Delsarte–Yudin and Cohn–Woo three-point bounds for 19 particles on the sphere S² with the long-range repulsion −√r

N = 19 classical particles lie on the unit sphere in ℝ³, and r is the chord between two. The energy E sums −√r over all 171 pairs, and E₀ is its minimum.

Bounds are rounded outwards (lower ones down, upper ones up). The percentages that pairs and triples leave or close come from the printed bounds.

With t = x·y = 1 − r²/2, a pair has f(t) = −(2 − 2t)^(1/4). The zonal polynomials of S² are P₁ = t, P₂ = (3t² − 1)/2, P₃ = (5t³ − 3t)/2, P₄ = (35t⁴ − 30t² + 3)/8, P₅ = (63t⁵ − 70t³ + 15t)/8, P₆ = (231t⁶ − 315t⁴ + 105t² − 5)/16, P₇ = (429t⁷ − 693t⁵ + 315t³ − 35t)/16, … By the addition theorem, each structure factor S_k = 1 + (2/19) Σ_pairs P_k(t) is a sum of squares. For h = Σ c_k P_k,
E = 180.5 c₀ − 9.5 h(1) + Σ_pairs (f − h) + 9.5 Σ_(k≥1) c_k S_k,
so E₀ ≥ 180.5 c₀ − 9.5 h(1) if h ≤ f and c₁, c₂, … ≥ 0.

Where should h touch f? The uniform moments are ⟨t^j⟩ = 0, 1/3, 0, 1/5, 0, 1/7, 0, … If S₁ to S_m vanished, a particle's 18 partners would have Σ t^j = 19⟨t^j⟩ − 1 = −1, 16/3, −1, 14/5, −1, 12/7, −1, … up to j = m. Rule m, the Gauss or Radau quadrature for these sums, puts w partners at each root t of a polynomial. As f's derivatives are nonnegative, its Hermite interpolant there is an h ≤ f. Each has c_k ≥ 0, and proves E₀ ≥ 9.5 Σ w f. The last column is the rule's own 1 + Σ w P_(m+1)(t), which no real configuration can make negative. All entries are calculated from the unrounded t and w.
m | polynomial | t (w) | f(t) | lower bound | S_(m+1)
1 | 18t + 1 | −1/18 (18) | −1.205 | −206.13 | −7.9
2 | (t + 1)(51t − 13) | −1 (4.45), 0.255 (13.55) | −1.414, −1.105 | −202.02 | −8.1
3 | 45t² + 6t − 13 | −0.608 (8.82), 0.475 (9.18) | −1.339, −1.012 | −200.481 | −4.9
4 | (t + 1)(65t² − 14t − 13) | −1 (1.92), −0.352 (8.92), 0.568 (7.16) | −1.414, −1.282, −0.9643 | −200.065 | −4.3
5 | 50t³ + 15t² − 24t − 3 | −0.804 (4.6), −0.120 (7.62), 0.624 (5.79) | −1.378, −1.223, −0.9314 | −199.9065 | −1.9
6 | (t + 1)(245t³ + 15t² − 105t − 3) | −1 (0.89), −0.672 (4.98), −0.029 (6.77), 0.639 (5.36) | −1.414, −1.352, −1.198, −0.9217 | −199.8784 | 0.95
At m = 7, 105t⁴ + 140t³ − 30t² − 60t − 3 has a root outside (−1, 1). Rule 6 has S₈ = 6.8, S₉ = −0.86, S₁₀ = −0.66, S₁₁ = 0.30, S₁₂ = 1.0. Imposing S_k ≥ 0 up to k = 22 gives −199.8748.

For an explicit h of degree 6, round the nodes to −1, −0.65, −0.65, −0.05, −0.05, 0.65, 0.65 (doubled where h is tangent). Calculated unrounded and shown to 6 decimals, f's divided differences are
order 0: −1.414214, −1.347809, −1.347809, −1.203801, −1.203801, −0.914691, −0.914691
order 1: 0.189726, 0.204214, 0.240013, 0.286619, 0.413014, 0.653351
order 2: 0.041393, 0.059667, 0.077677, 0.180564, 0.343338
order 3: 0.019236, 0.030017, 0.079145, 0.232533
order 4: 0.011348, 0.037791, 0.117991
order 5: 0.016026, 0.061693
order 6: 0.027677
h = −1.414214 + 0.189726(t + 1) + 0.041393(t + 1)(t + 0.65) + 0.019236(t + 1)(t + 0.65)² + 0.011348(t + 1)(t + 0.65)²(t + 0.05) + 0.016026(t + 1)(t + 0.65)²(t + 0.05)² + 0.027677(t + 1)(t + 0.65)²(t + 0.05)²(t − 0.65)
= −1.189217 + 0.296867t + 0.106596t² + 0.058684t³ + 0.060742t⁴ + 0.064461t⁵ + 0.027677t⁶
= −1.137583 + 0.359704 P₁ + 0.118954 P₂ + 0.052123 P₃ + 0.022511 P₄ + 0.008185 P₅ + 0.001917 P₆.
Here f − h = (t + 1)(t + 0.65)²(t + 0.05)²(t − 0.65)² f⁽⁷⁾(ξ)/5040 ≥ 0, h(1) = −0.57419 and E₀ ≥ −199.879.

Could real particles follow rule 6? Call its shells A, B, C, D. The polynomials ℓ_a = Σ ℓ_ak P_k that are 1 on shell a and 0 on the others are −0.0156 − 0.3281 P₁ − 0.0781 P₂ − 0.7656 P₃, 0.403 − 0.1045 P₁ + 0.9377 P₂ + 1.4453 P₃, 0.2043 − 0.4869 P₁ − 1.6495 P₂ − 0.9584 P₃, 0.4083 + 0.9195 P₁ + 0.7899 P₂ + 0.2787 P₃. Sums of their products would be uniform averages, so a pair in shell c, at t, would carry 19 Σ ℓ_ak ℓ_bk P_k(t)/n_k − ℓ_a(1)δ_bc − ℓ_b(1)δ_ac triangles with the other sides a and b, where n_k = 1, 3, 5, 7 counts harmonics. The table uses the unrounded t and ℓ, and takes each triangle on one of its sides.
ab on c | Gram determinant | count
AA on A | −4 | 0.13
AB on A | −2.795 | −0.293
AC on A | −1.058 | 0.316
AD on A | −0.13 | −0.262
BB on A | −1.806 | 0.689
BC on A | −0.491 | −0.876
BD on A | −0.001 | 5.457
CC on A | −0.003 | 7.138
CD on A | −0.373 | 0.194
DD on A | −1.634 | −0.027
BB on B | −0.961 | −0.317
BC on B | 0.07 | 2.259
BD on B | 0.266 | 1.911
CC on B | 0.546 | 2.239
CD on B | 0.164 | 2.432
DD on B | −0.818 | 0.042
CC on C | 0.998 | 1.48
CD on C | 0.591 | 1.708
DD on C | 0.159 | 1.841
DD on D | 0.297 | 2.001
The count is negative for AB on A, AD on A, BC on A, DD on A and BB on B. The count is positive, although a negative determinant forbids the triangle, for AA on A, AC on A, BB on A, BD on A, CC on A, CD on A and DD on B.

For three distinct particles x, y, z let u = x·y, v = x·z, p = y·z − uv and q = (1 − u²)(1 − v²). The zonal polynomials of the azimuths about x become Q₀ = 1, Q₁ = p, Q₂ = 2p² − q, Q₃ = 4p³ − 3pq, Q₄ = 8p⁴ − 8p²q + q², Q₅ = 16p⁵ − 20p³q + 5pq², … Averaged over triples, M_k[i, j] = 17⟨u^i v^j Q_k⟩ + ⟨u^(i+j) (1 − u²)^k⟩ is positive semidefinite, by the same addition theorem, and the Gram determinant requires q ≥ p². A semidefinite program adds this up to total degree D, and interval arithmetic verifies its bound.
D | moments | nearest shells t (w) with w > 0.06, uncertified | lower bound | seconds
12 | 101 | …, −0.87 (0.7), −0.67 (4.2), −0.16 (3.2), 0.06 (4), 0.64 (5.2) | −199.8747 | 2.2
14 | 146 | …, −0.18 (2.4), 0.03 (4.5), 0.35 (0.3), 0.64 (4.5), 0.69 (0.7) | −199.8708 | 2.5
16 | 203 | …, −0.15 (3.3), 0.07 (3.6), 0.51 (0.6), 0.65 (4.6), 0.74 (0.1) | −199.8668 | 9.3

The best of 1000 numerical descents has, numerically, the point group C2v and 7 kinds of site, with t from −0.989 to 0.715. Its verified energy gives −199.8668 ≤ E₀ ≤ −199.8527. Random positions average −193.464, so the correlation energy (the amount that the upper bound saves) is 6.389. Pairs alone leave 0.35% of the correlation energy. Triples close 0.5% of that at D = 12, 18.1% at D = 14 and 36.2% at D = 16, leaving 0.22%.

At D = 16 the gain over pairs (uncertified) falls to 22% without M₁, 42% without M₂, 37% without M₃, 87% without M₄ and 81% without M₅. It stays above 95% without any one of q ≥ p² and M₀. These tests don't cover the other constraints. S₁ to S₁₀ are 0, 0.00018, 0, 0.00050, 0.00013, 0.10, 1.7, 4.5, 0.49, 0 in the relaxed optimum (where 0 means under 10⁻⁴) and 2.3×10⁻¹¹, 0.00040, 0.0019, 0.013, 0.021, 0.14, 2.2, 3.5, 0.79, 0.17 in the trial. On the trial, the certificate's slack comes from penalized triangles (52%), M₁ (13%), M₂ (9%), M₀ (9%), M₃ (7%) and smaller terms (10%). No pair's slack can exceed the gap, so interval bounds on it show that a ground state has every r ≥ 0.31.